Ground state of 13 particles with the Riesz repulsion 1/r² on an oblate spheroid

13 identical classical particles lie on the spheroid ρ² + (z/0.5)² = 1 (ρ is the distance from the z axis). Each of the 78 pairs adds v = 1/r², with r the straight-line distance. Enclose the lowest energy E₀ over all configurations.

Bounds, including the cost of any other n, are rounded outwards (lower ones down, upper ones up) after allowing for numerical error, which can move even a round value. Gaps come from the printed bounds.

The tangent in r² at r = 1.47 gives v ≥ 0.92554 − 0.21416r² (rounded outwards). All points lie in a ball of squared radius 1, so Σ_pairs r² ≤ 169, and E₀ ≥ 35.9. A regular 13-gon at ρ = 1 has the distances 0.479, 0.929, 1.326, 1.646, 1.87, 1.985. Unrounded, they give v = 4.365, 1.158, 0.5685, 0.3691, 0.2860, 0.2537, so E₀ ≤ 91.1.

The best of 600 numerical descents (point group Cs), with its particles grouped by place on the meridian, and with distances and energies from the unrounded positions:
particles | ρ | z | azimuths φ (°) | nearest r | Σv within
2 | 0.405 | 0.457 | 80 260 | 0.78 to 0.81 | 1.5246
9 | 0.99 to 1 | −0.06 to 0.06 | 0 40 80 120 160 200 240 280 320 | 0.68 | 30.0718
2 | 0.405 | −0.457 | 170 350 | 0.791 | 1.5246
Pairs between rows add 16.0556 (1 with 2), 3.4365 (1 with 3), 16.0556 (2 with 3). The total, verified and rounded up, gives E₀ ≤ 68.669.

Let K(x, x′) = Σ_m K_m(s, s′) cos m(φ − φ′), s being the place on the meridian. If each K_m is a positive semidefinite form in a few functions of s, then Σ_ij K, with i = j included, is a sum of squares. Subtracting it and sharing the one-body terms among the pairs gives E₀ ≥ 78 min [v − 2K(x, x′) + W(x) + W(x′)] with W = −K(x, x)/12. With functions adapted to the trial configuration above, a semidefinite program picks K at sampled positions, and the minimum is then bounded rigorously on small cells that cover all positions. Its dual, the relaxed optimum, is a pair distribution that no configuration need have. The table gives its (uncertified) particle count and mean z in zones cut midway between the rows above, omitting zones with under 0.01 and merging neighbours whose means nearly coincide. Gaps are relative to 13a|v′(a)| = 55.9, with a = 0.682 the median nearest distance.
functions for m = 0, 1, … | relaxed optimum | lower bound | gap | seconds
4 1 1 | 12.99 at ≈0, 0.01 at −0.46 | 49.6 | 34% | 5.2
4 3 1 1 1 | 1.41 at 0.49, 10.19 at ≈0, 1.4 at −0.49 | 63.70 | 8.9% | 5.4
6 4 3 3 2 1 1 | 2.02 at 0.46, 8.95 at ≈0, 2.03 at −0.46 | 68.044 | 1.1% | 8.1
9 6 5 5 4 3 2 1 1 1 | 2.22 at 0.45, 8.56 at ≈0, 2.22 at −0.45 | 68.501 | 0.30% | 7.1
11 9 8 7 7 6 5 4 3 3 2 1 1 | 2.19 at 0.45, 8.61 at ≈0, 2.2 at −0.45 | 68.557 | 0.20% | 18

A harmonic costs nothing on a thin ring where its own sum vanishes. On the trial's largest row, the unrounded angles give Σ_ij cos m(φ − φ′) = 2×10⁻⁶, 0, 0, 0.005, 0.01, 3×10⁻⁸, 0, 0.0001, 80.95, 0.0002, 1×10⁻⁹, 5×10⁻⁸ for m = 1 to 12. Of the best kernel's gap of 0.112 (with shares from unrounded values), 29% is the trial's Σ_ij K, led by m = 0 (23%) and m = 6 (4%). Passing from sampled positions to whole cells loses 24%, and the rest is pairs above the minimum.

The number n of particles with |z| < 0.5 cos(9π/32) ≈ 0.317 is 9 in the trial and 8.61 in the best kernel's relaxed optimum. Once n is fixed, pairs with two, one or no particles there can have separate minima. For n = 9 a new kernel gives 36 × 0.899447 + 36 × 0.875191 + 6 × 0.788944 ≥ 68.620. One more kernel is made for n = 0 to 8 together and one for n = 10 to 13 together (69 s in all), and each n takes the best bound from any kernel, the earlier ones included:
n | E, at least
0 to 6 | 69.473
7 | 69.116
8 | 68.718
9 | 68.620
10 | 69.210
11 | 69.754
12 to 13 | 70.156
Every ground state thus has n = 9, and any other n costs at least 0.049 more. In all, 68.620 ≤ E₀ ≤ 68.669, a gap of 0.088% against the tangent's 59%.